When does a Dirac level dive? Critical couplings of the softened and screened field (2 + r)/(2(r + 0.02)(1 + r))

In the continuum in three dimensions (ħ = c = 1, unit mass), the radial Dirac equations are G′ + κG/r = (1 + E − V)F and F′ − κF/r = (1 − E + V)G. Here V = −ζf, with f = (2 + r)/(2(r + 0.02)(1 + r)). For κ = −1, 1 and −2, bound the ζ at which the lowest level reaches the lower continuum, E = −1. Errors are relative to that ζ.

Bounds are rounded outwards (lower ones down, upper ones up). Errors come from the printed numbers.

At E = −1, eliminating F leaves the form ∫[(G′ + κG/r)²/(ζf) + (2 − ζf)G²] dr, which is positive until the level dives. Completing the square with any y(r) gives ζ ≥ inf L, where L = (2 + y′ − 2κy/r)/((1 + y²)f). Setting the form to zero for a trial G, with averages in G², gives ζ ≤ (1 + √(1 + PK))/P, with P = ⟨f⟩ and K = ⟨(G′/G + κ/r)²/f⟩. From a simple start, and with coefficients from convex optimization, each step adds the term that does best and can be rounded and proved in interval arithmetic, with near ties going to the shorter formula. A few of the others, picked by rank, are compared with it, using unrounded and uncertified optima. The tables give L at a few radii, the lower bound's error, and the time to round and prove it. Errors are measured from the middle of a validated node count's interval.

Take κ = −1.
1. With y = 0.9, L = (2 + 1.8/r)/(1.81f) ≥ 1.38, tightest at r ≈ 0.11.
2. Adding ln(1 + 20r) removes 93% of the error. That gain would be 95% as large with 1/(0.2 + r) and 42% with r e^(−20r). With y = 0.2 + 0.558 ln(1 + 20r), y′ + 2y/r = 0.4/r + 1.116(ln(1 + 20r)/r + 10/(1 + 20r)) and L ≥ 1.654, tightest at r ≈ 0.042 and 0.23.
3. Adding 1/(0.2 + r) removes 79% of the error. That gain would be 84% as large with r/√(0.04 + r²) and 7.8% with r/√(0.0025 + r²). With y = −1.9 + 1.246 ln(1 + 20r) + 0.40354/(0.2 + r), y′ + 2y/r = −3.8/r + 2.492(ln(1 + 20r)/r + 10/(1 + 20r)) + 2.0177(2 + 5r)/(r(1 + 5r)²) and L ≥ 1.6699, tightest at r ≈ 0.031 and 0.15.
4. Adding r e^(−200r) removes 33% of the error. That gain would be 90% as large with r/√(0.0004 + r²) and 7.7% with r/(0.25 + r²). With y = −1.85 + 1.2309 ln(1 + 20r) + 0.393/(0.2 + r) − 25r e^(−200r), y′ + 2y/r = −3.7/r + 2.4618(ln(1 + 20r)/r + 10/(1 + 20r)) + 1.965(2 + 5r)/(r(1 + 5r)²) + (5000r − 75)e^(−200r) and L ≥ 1.6713, tightest at r ≈ 0.040, 0.16 and 0.60.
A node count gives 1.67417 < ζ < 1.67418.
step | L(0.01) | L(0.05) | L(0.13) | L(0.31) | L(0.9) | error | time
1 | 3.03 | 1.51 | 1.39 | 1.61 | 2.66 | 18% | 20 ms
2 | 1.980 | 1.656 | 1.661 | 1.660 | 1.832 | 1.2% | 50 ms
3 | 1.799 | 1.6728 | 1.6701 | 1.6727 | 1.6744 | 0.26% | 0.1 s
4 | 1.7135 | 1.6724 | 1.6716 | 1.6729 | 1.6761 | 0.17% | 0.2 s
G = r e^(−9.1r) has P ≈ 6.74993 and K = ⟨9.1²/f⟩ ≈ 16.7520, so ζ ≤ 1.731 (3.4%). G = r^(3/2) e^(−10r^(1/3)) has P ≈ 5.74902 and K = ⟨(0.5/r − 10/(3r^(2/3)))²/f⟩ ≈ 12.8620, so ζ ≤ 1.6798 (0.34%).

Take κ = 1.
1. With y = −0.9, L = (2 + 1.8/r)/(1.81f) ≥ 1.38, tightest at r ≈ 0.11.
2. Adding 1/√r removes 87% of the error. That gain would be 94% as large with 1/(0.05 + r). With y = 0.35 − 0.4/√r, y′ − 2y/r = −0.7/r + 1/r^(3/2) and L ≥ 1.791, tightest at r ≈ 0.030 and 0.21.
3. Adding √r removes 58% of the error. That gain would be 99% as large with e^(−20r). With y = −0.2 − 0.297/√r + 0.91√r, y′ − 2y/r = 0.4/r + 0.7425/r^(3/2) − 1.365/√r and L ≥ 1.827, tightest at r ≈ 0.061 and 0.32.
A node count gives 1.85254 < ζ < 1.85255.
step | L(0.01) | L(0.041) | L(0.1) | L(0.24) | L(0.7) | error | time
1 | 3.03 | 1.58 | 1.39 | 1.51 | 2.29 | 26% | 9 ms
2 | 1.962 | 1.800 | 1.822 | 1.794 | 2.415 | 3.3% | 70 ms
3 | 2.218 | 1.838 | 1.834 | 1.833 | 1.920 | 1.4% | 80 ms
G = r² e^(−13r) has P ≈ 5.21234 and K = ⟨(3/r − 13)²/f⟩ ≈ 17.1903, so ζ ≤ 2.02 (9.0%). G = r^(5/2) e^(−14r^(1/3)) has P ≈ 4.22121 and K = ⟨(3.5/r − 14/(3r^(2/3)))²/f⟩ ≈ 10.8295, so ζ ≤ 1.8561 (0.19%).

Take κ = −2.
1. With y = 0.9, L = (2 + 3.6/r)/(1.81f) ≥ 2.61, tightest at r ≈ 0.14.
2. Adding ln(1 + 10r) removes 94% of the error. That gain would be 97% as large with 1/(0.2 + r). With y = 0.34 + 0.664 ln(1 + 10r), y′ + 4y/r = 1.36/r + 2.656 ln(1 + 10r)/r + 6.64/(1 + 10r) and L ≥ 2.858, tightest at r ≈ 0.080 and 0.36.
3. Adding r/√(0.0025 + r²) removes 68% of the error. That gain would be 96% as large with r e^(−50r). With y = 0.17 + 0.63 ln(1 + 10r) + 0.197r/√(0.0025 + r²), y′ + 4y/r = 0.68/r + 2.52 ln(1 + 10r)/r + 6.3/(1 + 10r) + 19.7(1 + 320r²)/(1 + 400r²)^(3/2) and L ≥ 2.869, tightest at r ≈ 0.056 and 0.23.
A node count gives 2.87425 < ζ < 2.87426.
step | L(0.03) | L(0.073) | L(0.15) | L(0.3) | L(0.7) | error | time
1 | 3.42 | 2.73 | 2.61 | 2.80 | 3.58 | 9.2% | 10 ms
2 | 3.036 | 2.859 | 2.867 | 2.860 | 2.899 | 0.57% | 40 ms
3 | 2.8786 | 2.8692 | 2.8702 | 2.8711 | 2.9429 | 0.18% | 0.1 s
G = r² e^(−14r) has P ≈ 5.57929 and K = ⟨14²/f⟩ ≈ 42.5757, so ζ ≤ 2.948 (2.6%). G = r³ e^(−18r^(1/3)) has P ≈ 5.30114 and K = ⟨(1/r − 6/r^(2/3))²/f⟩ ≈ 38.0947, so ζ ≤ 2.8760 (0.061%).

The local and trial bounds alone prove that κ = −1 dives before κ = 1, and prove that κ = 1 dives before κ = −2.